46 particles with the Coulomb repulsion 1/r in a periodic 2D cell

46 identical classical particles lie in a periodic cell of area 46, which is a 60° rhombus. They and their images interact by v(r) = 1/r, in a uniform neutralizing background. Enclose e₀, the least value of the energy per particle e.

Bounds, including those on the frustration, are rounded outwards (lower ones down, upper ones up) after allowing for numerical error, which can move even a round value. Gaps come from the printed bounds.

The edges are 7.288, 7.288, and the wave exp(2πik·x) with indices (n₁ n₂) has k² = q/39.837, where q = n₁² + n₂² − n₁n₂. Take Ewald's split v = s + w with s = erfc(√π r)/r, and let a hat denote the Fourier transform. Then e = b + ½ Σ s(r) + ½ Σ m ŵ(k). The first sum is over a particle's partners and images, averaged over particles, and the second over k ≠ 0, with m = |Σ exp(2πik·x)|²/2116. The constant is b = [−ŝ(0) − w(0)]/2 = −2. Both sums are nonnegative, so e₀ ≥ −2.0001.

A Bravais lattice fits if its reciprocal basis has integer indices with determinant ±46. The best found are:
basis | q | first three r (partners) | ½ Σ s | ½ Σ m ŵ | e, at most
(5 −2) (3 8) | 39, 49 | 0.989 (2), 1.109 (2), 1.143 (2) | 0.02185 | 0.02185 | −1.95630
(7 3) (1 7) | 37, 43 | 0.964 (2), 1.039 (2), 1.381 (2) | 0.02573 | 0.02573 | −1.9485
(1 6) (8 2) | 31, 52 | 0.882 (2), 1.143 (2), 1.354 (2) | 0.0349 | 0.0349 | −1.9302
(4 −2) (5 9) | 28, 61 | 0.838 (2), 1.237 (2), 1.297 (2) | 0.04494 | 0.04494 | −1.9101
None of 304 numerical descents beats the first.

Following Delsarte and Yudin, move a function g(x) = Σ g_k cos(2πk·x)/46 from the first sum to the second. Both stay nonnegative if g lies below s summed over images and g_k ≥ −ŵ(k), and the bound rises by [g₀ − g(0)]/2. Linear programs find g, and Taylor bounds on boxes prove the inequality. Gaps are relative to the 0.0437 between b and the upper bound. Unused waves have g_k = 0, so their ½ Σ m ŵ is dropped, which is listed for the best trial on the same scale. The relaxed (dual) optimum can give an unused wave an impossible m ≤ −0.002, and the first with k² < 5.5 is named.
q up to | waves | lower bound | gap | dropped | violated | seconds
13 | 54 | −1.9946 | 88% | 50% | m(4 4) = −0.36 | 0.1
25 | 90 | −1.9851 | 66% | 50% | m(6 3) = −0.16 | 0.1
43 | 162 | −1.9794 | 53% | 20% | m(8 7) = −0.13 | 0.2
84 | 312 | −1.96061 | 9.9% | under 0.1% | m(10 9) = −0.089 | 0.2
133 | 498 | −1.96004 | 8.6% | under 0.1% | m(14 10) = −0.036 | 0.5
199 | 732 | −1.96002 | 8.5% | under 0.1% | m(16 11) = −0.071 | 0.6
So −1.96002 ≤ e₀ ≤ −1.95630.

Some waves of the best certificate, with m averaged over those related by symmetry (uncertified; 0 means zero within the solvers' tolerance):
indices | number | q | k | ŵ | ŵ + g_k | m, relaxed | m, trial
(1 1) | 6 | 1 | 0.158 | 4.36 | 4.39 | 0 | 0
(2 1) | 6 | 3 | 0.274 | 1.79 | 1.81 | 0 | 0
(2 2) | 6 | 4 | 0.317 | 1.35 | 1.36 | 0 | 0
(5 4) | 12 | 21 | 0.726 | 0.0947 | 0.0699 | 0 | 0
(5 5) | 6 | 25 | 0.792 | 0.0594 | 0.0360 | 0 | 0
(6 3) | 6 | 27 | 0.823 | 0.0474 | 0.0244 | 0 | 0
(6 4) | 12 | 28 | 0.838 | 0.0425 | 0.0203 | 0 | 0
(6 5) | 12 | 31 | 0.882 | 0.0306 | 0.0114 | 0 | 0
(6 6) | 6 | 36 | 0.951 | 0.0181 | 0.0032 | 0 | 0
(7 4) | 12 | 37 | 0.964 | 0.0163 | 0.0018 | 0 | 0
(7 5) | 12 | 39 | 0.989 | 0.0133 | 0.00082 | 0 | 0.17
(7 6) | 12 | 43 | 1.039 | 0.00886 | 0 | 0.20 | 0
(8 4) | 6 | 48 | 1.098 | 0.00540 | 0 | 0.25 | 0
(7 7) | 6 | 49 | 1.109 | 0.00490 | 0 | 0.32 | 0
(8 5) | 12 | 49 | 1.109 | 0.00490 | 0 | 0.016 | 0.17
(8 6) | 12 | 52 | 1.143 | 0.00366 | 0.00036 | 0 | 0.17
(8 7) | 12 | 57 | 1.196 | 0.00227 | 0.00079 | 0 | 0
(9 5) | 12 | 61 | 1.237 | 0.00155 | 0.0019 | 0 | 0
(9 6) | 12 | 63 | 1.258 | 0.00129 | 0.0020 | 0 | 0
(8 8) | 6 | 64 | 1.267 | 0.00117 | 0.0014 | 0 | 0
Over all waves, and from unrounded values, the trial's ½ Σ (ŵ + g_k) m is 33% of the gap, with 22% from (7 5), and its pairs' s − g is the rest.

The infinite triangular crystal has e = −1.960516. This cell provably frustrates it, by between 0.00049 and 0.0043 per particle.